The vorticity at which a superconducting disc nucleates in a non-uniform field

The linearized Ginzburg–Landau operator H = (−i∇ − A)² acts on the continuum disc r < 1, with ∂ψ/∂r = −½ψ at r = 1. The field is B = 2 − 16r², so A_φ = r − 4r³. Which angular factor e^(imφ) has the lowest level E, and what is E?

Bounds, including those on the potential, are rounded outwards (lower ones down, upper ones up). Gaps come from the printed numbers.

The enclosed flux is Φ = r² − 4r⁴ quanta, and sector m has the potential (m − Φ)²/r². Since −3 ≤ Φ ≤ 0.0625, any m < −3 or m > 1 has a higher potential everywhere than the nearer of those two, and can't be lowest. Put x = r² and write the radial function as r^|m| f(x). For f > 0 obeying the boundary conditions, a sector's lowest level lies within the range of Hf/f (Barta). When its numerator and denominator are expanded in x^j(1 − x)^(n − j), with n the larger degree, Hf/f is a weighted mean of the ratios of their coefficients. Numerical solutions suggest separating the sectors at 3.5.

The potential alone exceeds 3.6 for m = 1.

m = 0: Hf = −4x f″ − 4f′ + (x − 8x² + 16x³)f, with f′(1) = −(1/4)f(1).
  f = 7 − 2x − 4x² + 3x³, f′ = −2 − 8x + 9x²,
  Hf/f = (8 + 71x − 166x² + 124x³ + 3x⁴ − 88x⁵ + 48x⁶)/(7 − 2x − 4x² + 3x³).
The ratios are 8/7 ≈ 1.14, 119/40 ≈ 2.98, 309/91 ≈ 3.40, 330/107 ≈ 3.08, 209/70 ≈ 2.99, 29/25 ≈ 1.16, 0/4 ≈ 0.00, all below 3.5.

m = −3: Hf = −4x f″ − 16f′ + (6 − 23x − 8x² + 16x³)f, with f′(1) = −(7/4)f(1).
  f = 11 − 7x, f′ = −7,
  Hf/f = (178 − 295x + 73x² + 232x³ − 112x⁴)/(11 − 7x).
The ratios are 178/11 ≈ 16.18, 417/37 ≈ 11.27, 256/45 ≈ 5.69, 205/23 ≈ 8.91, 76/4 ≈ 19.00, all above 3.5.

m = −2: Hf = −4x f″ − 12f′ + (4 − 15x − 8x² + 16x³)f, with f′(1) = −(5/4)f(1).
  f = 10 − 7x + x², f′ = −7 + 2x,
  Hf/f = (124 − 210x + 29x² + 201x³ − 120x⁴ + 16x⁵)/(10 − 7x + x²).
The ratios are 124/10 ≈ 12.40, 410/43 ≈ 9.53, 429/73 ≈ 5.88, 268/61 ≈ 4.39, 149/25 ≈ 5.96, 40/4 ≈ 10.00, all above 3.5.

m = −1: Hf = −4x f″ − 8f′ + (2 − 7x − 8x² + 16x³)f, with f′(1) = −(3/4)f(1).
  f = 15 − 4x − 7x² + 4x³, f′ = −4 − 14x + 12x²,
  Hf/f = (62 + 55x − 298x² + 329x³ − 36x⁴ − 144x⁵ + 64x⁶)/(15 − 4x − 7x² + 4x³).
The ratios are 62/15 ≈ 4.13, 427/86 ≈ 4.97, 907/198 ≈ 4.58, 927/236 ≈ 3.93, 643/155 ≈ 4.15, 226/54 ≈ 4.19, 32/8 ≈ 4.00, all above 3.5.

So the ground state has m = 0. Polynomials fitted to flatten Hf/f about the numerical energies, checked exactly, for it and for m = −1, which lies about 2.01 higher:
degree | E ≥ | E ≤ | m = −1 level ≥ | ≤ | E's gap/splitting | seconds
3 | 1.91 | 2.51 | 4.03 | 4.46 | 0.30 | 0.007
4 | 2.206 | 2.283 | 4.16 | 4.36 | 0.038 | 0.009
6 | 2.2445 | 2.2506 | 4.2517 | 4.2584 | 0.0030 | 0.02
8 | 2.247536 | 2.247564 | 4.25495 | 4.25507 | 1.4e-5 | 0.02
11 | 2.24755000 | 2.24755012 | 4.255011037 | 4.255011108 | 6.0e-8 | 0.03

The candidate sectors' lowest levels are about 11.886 (m = −3), 7.225 (m = −2), 4.255 (m = −1), 2.248 (m = 0) and 9.040 (m = 1).

The lowest sector as B is scaled:
factor | m | lower | upper
0.3 | 0 | 1.0231 | 1.0232
0.55 | 0 | 1.3365 | 1.3366
0.85 | 0 | 1.9057 | 1.9058
1 | 0 | 2.2475 | 2.2476
1.1 | 0 | 2.4894 | 2.4895